Ground state of 10 particles with the Riesz repulsion 1/r² on a hemisphere

10 identical classical particles lie on the part z ≥ 0 of the sphere ρ² + z² = 1 (ρ is the distance from the z axis). Each of the 45 pairs adds v = 1/r², with r the straight-line distance. Enclose the lowest energy E₀ over all configurations.

Bounds, including the cost of any other n, are rounded outwards (lower ones down, upper ones up). Gaps come from the printed bounds.

The tangent in r² at r = 1.49 gives v ≥ 0.90086 − 0.20289r² (rounded outwards). All points lie in a ball of squared radius 1, so Σ_pairs r² ≤ 100, and E₀ ≥ 20.24. A regular 10-gon at ρ = 1 has the distances 0.618, 1.176, 1.618, 1.902, 2. Unrounded, they give v = 2.62, 0.724, 0.382, 0.276, 0.250, so E₀ ≤ 41.3.

The best of 600 numerical descents (point group Cs), with its particles grouped by place on the meridian, and with distances and energies from the unrounded positions:
particles | ρ | z | azimuths φ (°) | nearest r | Σv within
3 | 0.57 to 0.58 | 0.82 | 93 214 334 | 0.94 to 0.98 | 3.0663
7 | 1 | 0 | 0 51 103 154 205 257 307 | 0.85 to 0.86 | 14.0064
Pairs between rows add 12.7782. The total, verified and rounded up, gives E₀ ≤ 29.8509.

Let K(x, x′) = Σ_m K_m(s, s′) cos m(φ − φ′), s being the place on the meridian. If each K_m is a positive semidefinite form in a few functions of s, then Σ_ij K, with i = j included, is a sum of squares. Subtracting it and sharing the one-body terms among the pairs gives E₀ ≥ 45 min [v − 2K(x, x′) + W(x) + W(x′)] with W = −K(x, x)/9. With functions adapted to the trial configuration above, a semidefinite program picks K at sampled positions, and the minimum is then bounded rigorously on small cells that cover all positions. Its dual, the relaxed optimum, is a pair distribution that no configuration need have. The table gives its (uncertified) particle count and mean z in zones cut midway between the rows above. Gaps are relative to 10a|v′(a)| = 27.0, with a = 0.860 the median nearest distance.
functions for m = 0, 1, … | relaxed optimum | lower bound | gap | seconds
3 1 1 | 1.66 at 0.94, 8.34 at 0.01 | 24.27 | 21% | 5.1
4 2 2 1 | 2.51 at 0.84, 7.49 at ≈0 | 28.43 | 5.3% | 6.3
5 3 3 2 2 1 | 3.11 at 0.81, 6.89 at ≈0 | 29.8048 | 0.17% | 6.9
7 5 4 4 3 3 2 1 1 | 3.07 at 0.81, 6.93 at ≈0 | 29.8267 | 0.090% | 6.5
9 7 6 6 5 5 4 4 3 2 2 1 1 | 3.05 at 0.82, 6.95 at ≈0 | 29.8322 | 0.069% | 7.5

A harmonic costs nothing on a thin ring where its own sum vanishes. On the trial's largest row, the unrounded angles give Σ_ij cos m(φ − φ′) = 0.0003, 4×10⁻⁷, 0.01, 0.02, 6×10⁻⁷, 0.01, 48.85, 0.02, 5×10⁻⁵, 0.12, 0.13, 6×10⁻⁵ for m = 1 to 12. Of the best kernel's gap of 0.0187 (with shares from unrounded values), 69% is the trial's Σ_ij K, led by m = 3 (38%), m = 7 (9%), m = 6 (8%) and m = 4 (6%). Passing from sampled positions to whole cells loses 15%, and the rest is pairs above the minimum.

The number n of particles with z > cos(11π/32) ≈ 0.471 is 3 in the trial and 3.05 in the best kernel's relaxed optimum. Once n is fixed, pairs with two, one or no particles there can have separate minima. For n = 3 a new kernel gives 3 × 0.4584742 + 21 × 0.6620031 + 21 × 0.6934985 ≥ 29.8409. One more kernel is made for n = 0 to 2 together and one for n = 4 to 10 together (23 s in all), and each n takes the best bound from any kernel, the earlier ones included:
n | E, at least
0 | 31.3871
1 | 31.3262
2 | 30.7127
3 | 29.8409
4 | 30.3652
5 | 31.1865
6 to 10 | 31.8833
Every ground state thus has n = 3, and any other n costs at least 0.51 more. In all, 29.8409 ≤ E₀ ≤ 29.8509, a gap of 0.037% against the tangent's 36%.